Casimir inequalities for a spin-½ Heisenberg strip with four sites, one triangle and two pendant spins per cell

Each cell n ∈ ℤ has spins aₙ, bₙ, cₙ and dₙ of length ½ (ħ = 1), and

H = Σₙ [aₙ·bₙ + bₙ·cₙ + bₙ·dₙ + dₙ·bₙ₊₁ + dₙ·dₙ₊₁].

Bound the ground-state energy per cell, e, in exact rationals by adding angular momenta.

Bounds and percentage ranges are rounded outwards (lower ends down, upper ends up). The gap and percentages come from the printed bounds.

Averaged over n, let x = ⟨aₙ·bₙ + bₙ·cₙ⟩/2, y = ⟨bₙ·dₙ + dₙ·bₙ₊₁⟩/2 and z = ⟨dₙ·dₙ₊₁⟩, so that e = 2x + 2y + z. A block here is two groups of spins, with one coupling inside each and one between them. The pairs in a group of total length A add up to [A(A + 1) − Σs(s + 1)]/2, and groups of lengths A ≥ B have a scalar product in [−B(A + 1), AB]. A block's lowest level, averaged over its images under the lattice's symmetries, is a linear inequality on the means, and a linear program combines these.

Single bonds give x ≥ −3/4, y ≥ −3/4 and z ≥ −3/4, so e ≥ −3/2 − 3/2 − 3/4 = −15/4 = −3.75.

Blocks of three spins:
- b₁·(a₁ + c₁) ≥ −½×(1 + 1), so x ≥ −1/2 (the last optimum had −3/4).
- (d₁ + b₂ + d₂)² ≥ 3/4 (spin ½ or more) puts its three pairs' sum at or above (3/4 − 3×3/4)/2, so 2y + z ≥ −3/4 (was −9/4).
Then e = 2x + (2y + z) ≥ −1 − 3/4 = −7/4 = −1.75. An optimal point is x = −1/2, y = −1/8, z = −1/2. Such blocks of four, five or six gain nothing in x, y and z alone.

Bring in the uncoupled p = ⟨aₙ·dₙ + cₙ·dₙ + dₙ·aₙ₊₁ + dₙ·cₙ₊₁⟩/4 and q = ⟨aₙ·cₙ⟩, which must cancel in the end:
- With d₁ + a₂ + c₂ + d₂ of length 0, 1 or 2, 4 b₂·(d₁ + a₂ + c₂ + d₂) + d₁·a₂ + d₁·c₂ + d₁·d₂ + a₂·c₂ + a₂·d₂ + c₂·d₂ is at least 0 − 3/2 = −3/2, −4 − 1/2 = −9/2 or −6 + 3/2 = −9/2, so 8x + 8y + z + 4p + q ≥ −9/2.
- d₂·(d₁ + d₃) ≥ −½×(1 + 1), so z ≥ −1/2.
- With d₁ + d₂ of length 0 or 1, −2 a₂·(d₁ + d₂) + d₁·d₂ is at least 0 − 3/4 = −3/4 or −1 + 1/4 = −3/4, so z − 4p ≥ −3/4.
- a₁·c₁ ≤ ½×½, so q ≤ 1/4.
Then e = (1/4)(8x + 8y + z + 4p + q) + (1/2)z + (1/4)(z − 4p) − (1/4)q ≥ −9/8 − 1/4 − 3/16 − 1/16 = −13/8 = −1.625. An optimal point is x = −1/2, y = −1/16, z = −1/2, p = 1/16, q = 1/4.

All two-group blocks of up to six among nine consecutive spins (ordered a₁, b₁, c₁, d₁, a₂, …), with 16 unknowns, stay at −13/8. The uncoupled p and q were picked with hindsight, by trying subsets of the means in this program's certificate.

From above, take products of blocks in which two groups at full length are coupled to their least total spin. The projection theorem gives the moments, and a bond between blocks has their product. Periods of 1 and 2 cells were searched.
- Single spins, repeated every cell: point a₁, c₁, d₁ up and b₁ down. Then x = −1/4, y = −1/4 and z = 1/4, so e ≤ −3/4 = −0.75.
- Pairs, repeated every two cells: couple b₁ with c₁ to a singlet, so that ⟨b₁·c₁⟩ = −3/4; likewise d₁ with d₂; likewise a₂ with b₂; point a₁, c₂ up. Then x = (2×0 − 2×3/4)/4 = −3/8, y = 0 and z = (−3/4 + 0)/2 = −3/8, so e ≤ −9/8 = −1.125.
- Up to five spins, repeated every two cells: couple a₁ + c₁ (spin 1) with b₁ to total spin ½, pointing up, so that, for example, ⟨a₁·b₁⟩ = −1/2, ⟨aᶻ₁⟩ = 1/3 and ⟨bᶻ₁⟩ = −1/6; likewise a₂ + c₂ with b₂, pointing up; couple d₁ with d₂ to a singlet, so that ⟨d₁·d₂⟩ = −3/4. Then x = −1/2, y = 0 and z = (−3/4 + 0)/2 = −3/8, so e ≤ −11/8 = −1.375.

Numerically, weighted clusters of 13 spins certify e ≥ −1.565 (0.9 s for the best cluster tried), and a matrix-product state of bond dimension 32 certifies e ≤ −1.521 (2 s). The gap between the rational bounds −13/8 and −11/8 is 0.250, about 16% of |e| ≈ 1.521. By the numerical bounds, the rational lower bound's own error is 24 to 42% of that gap.

The matrix-product state has x = −0.479, y = −0.089, z = −0.386, p = 0.062 and q = 0.250 (uncertified). Its excess over −13/8, which includes its own error, is the sum of each inequality's slack times its multiplier:

inequality | slack | multiplier | product
8x + 8y + z + 4p + q ≥ −9/2 | 0.068 | 1/4 | 0.017
z ≥ −1/2 | 0.114 | 1/2 | 0.057
z − 4p ≥ −3/4 | 0.116 | 1/4 | 0.029
q ≤ 1/4 | 0.000 | 1/4 | 0.000

These products, from the rounded means, add up to 0.103.

With coupling J on the z bonds, e = 2x + 2y + Jz. Keep to coupled pairs. Other blocks then matter too:
- b₂·(d₁ + a₂ + c₂ + d₂) ≥ −½×(2 + 1), so x + y ≥ −3/4.
- b₁·(a₁ + c₁ + d₁) ≥ −½×(3/2 + 1), so 2x + y ≥ −5/4.

J | optimal x, y, z | e ≥
0 to 1 | −1/2, −1/4, −1/4 | −3/2 − (1/4)J
1 to 4 | −1/2, −1/8, −1/2 | −5/4 − (1/2)J